A Delsarte–Yudin test of the axes through the roots of A₆ as a ground state of 1/r on ℝP⁵

N = 21 undirected axes in ℝ⁶ act as classical particles. Two at an angle θ have the distance r = sin θ. The energy E sums 1/r over all 210 pairs, and E₀ is its minimum. The candidate is the axes through the roots of A₆, normalized.

Bounds are rounded outwards (lower ones down, upper ones up). Unlike other decimals, differences from a bound (also as percentages) use its printed value.

The Coxeter number is 7, so there are 6 × 7 roots. Each has its negative, 2 × 7 − 4 = 10 roots at 60°, as many at 120°, and the rest at 90°. Opposite points share an axis, so the counts at ± each inner product are added and halved.

With t = cos²θ, a pair has f(t) = 1/(1 − t)^(1/2). The zonal polynomials of ℝP⁵ are P₁ = (6t − 1)/5, P₂ = (80t² − 48t + 3)/35, P₃ = (112t³ − 120t² + 30t − 1)/21, … Decimals are calculated from unrounded values, and then rounded.
t | partners n | f | P₁ | P₂ | P₃
0 | 10 | 1 | −1/5 | 3/35 | −1/21
1/4 | 10 | 1.1547005 | 1/10 | −4/35 | 1/28
So E/N = ½ Σ n f = 10.773503. The candidate's structure factors S_k = 1 + Σ n P_k are S₁ = 0, S₂ = 5/7, S₃ = 37/42, so it's a 1-design. Any configuration's S_k are sums of squares, and for h = Σ c_k P_k,
2E/N = 21c₀ − h(1) + Σ n (f − h) + Σ_(k≥1) c_k S_k.
A bound needs h ≤ f and c₁, c₂, … ≥ 0.

Interpolating f at its own 0, 1/4, 1/4 gives Newton coefficients 1, 0.61880215, 0.60399282, and h = 1.1157169 + 0.69183303 P₁ + 0.26424686 P₂. It proves E₀/N ≥ 10.6791, and misses the candidate by (c₂S₂)/2 ≈ 0.0944.

With S₁ = 0 the 20 partners have the mean t = 1/8, so Jensen's inequality suggests a tangent there. At t = 1/8, f = 1.069045 and f′ = 0.61088284, so the tangent is h = 1.0944984 + 0.50906903 P₁. The slack f − h = (t − 1/8)² f⁽²⁾(ξ)/2 is nonnegative, like every derivative of f. Hence E₀/N ≥ (21c₀ − h(1))/2 ≈ (21 × 1.0944984 − 1.603567)/2, and
10.6904 ≤ E₀/N ≤ 10.7736.

These bounds differ by 0.0832, which is 15% of the 0.544 saved over random positions. Of the slack, 44.0% comes from t = 0 and 56.0% from t = 1/4. The candidate is not a ground state: numerical descent reaches a verified E/N ≤ 10.6969, which is below the candidate's E/N by 0.0766, or 92% of the gap. So 10.6904 ≤ E₀/N ≤ 10.6969.